Temple and Schur bounds for V₄ as a butterfly

Sites 1, 2 are V³⁺ (s = 1); sites 3, 4 are V⁴⁺ (s = 1/2). H = Σ J Sᵢ·Sⱼ over 5 bonds (model values, cm⁻¹):
J = 70 on 2–3
J = 60 on 1–4, 2–4
J = 40 on 1–3
J = 30 on 1–2
Bound E(S), the lowest energy of total spin S, and find the ground state's spin.

Bounds are rounded outwards (lower ones down, upper ones up), and the terms of Schur's sum are rounded up. Errors and differences come from the printed numbers.

With S(…) summing spins, H is H₀ = 30 S₁·S₂ + 60 S(1,2)·S(3,4) plus V = −20 S₁·S₃ + 10 S₂·S₃. If S(1,2) and S(3,4) have spins a and b, H₀ has Kambe's levels ε = −15 a(a+1) − 30 b(b+1) + 30 S(S+1) − 60. Piece by piece,
  −20 S₁·S₃ ≥ −20×1×(1/2) = −10
  10 S₂·S₃ ≥ −10×(1/2)×(1 + 1) = −10
So V ≥ −10 − 10 = −20.

By Weyl, a sector's nth level is at least its nth ε − 20; ρ is this bound for n = 2. Its first Kambe state has ⟨H⟩ = η ≥ E, where each bond of V adds J × projection factors × the dot product of the groups it joins. V's squared elements w to other states follow from 6j symbols, and only nonzero ones are listed. Temple gives E ≥ η − Σw/(ρ − η) if η < ρ. The Schur complement gives E ≥ L if L < ρ and Σ w/(ε − 20 − L) ≤ η − L.

S = 1, 4 multiplets: (a, b) = (2, 1) at ε = −150, (1, 1) at −90, (0, 1) at −60, (1, 0) at −30.
  η = −150 − 20×(1/2)×(1/2)×(−3) + 10×(1/2)×(1/2)×(−3) = −142.5, and ρ = −110.
  To (1, 1) at −90: w = (−20 − 10)²×5/48 = 93.75
  To (1, 0) at −30: w = (−20 − 10)²×5/24 = 187.5
  Temple: E ≥ −142.5 − 281.25/32.5 ≥ −151.16.
  Schur: L = −146.97 works, as 93.75/36.97 + 187.5/96.97 ≤ 2.536 + 1.934 = 4.47 ≤ 4.47.

S = 0, 2 multiplets: (a, b) = (1, 1) at ε = −150, (0, 0) at −60.
  η = −150 − 20×(1/2)×(1/2)×(−2) + 10×(1/2)×(1/2)×(−2) = −145, and ρ = −80.
  To (0, 0) at −60: w = (−20 − 10)²×1/2 = 450
  Temple: E ≥ −145 − 450/65 ≥ −151.93.
  Schur: L = −151.32 works, as 450/71.32 ≤ 6.31 ≤ 6.32.

Diagonalization certifies −145.896 ≤ E(1) ≤ −145.895. Errors from that upper end, relative to η − E ≈ −142.5 + 145.895 = 3.395, with Schur and Ritz keeping the lowest Kambe states exactly:
  Weyl: ≥ −170 (710%)
  Temple: ≥ −151.16 (155%)
  1 state: ≥ −146.97 (32%), ≤ −142.5 (100%)
  2 states: ≥ −146.36 (14%), ≤ −144.15 (51%)
  3 states: ≥ −146.24 (10%), ≤ −144.26 (48%)
With the true second level, about −94.65, in place of ρ, Temple's formula would give −142.5 − 281.25/47.85 ≈ −148.38, an error of 73%.

For other spins Weyl gives E(2) ≥ −50 from (2, 1), E(3) ≥ 130 from (2, 1). That leaves S = 0 and 1 open. With every sector diagonalized, E(0) ≤ −149.999 and any other spin has E ≥ −145.896, so 0 is lowest, by at least 4.103 cm⁻¹.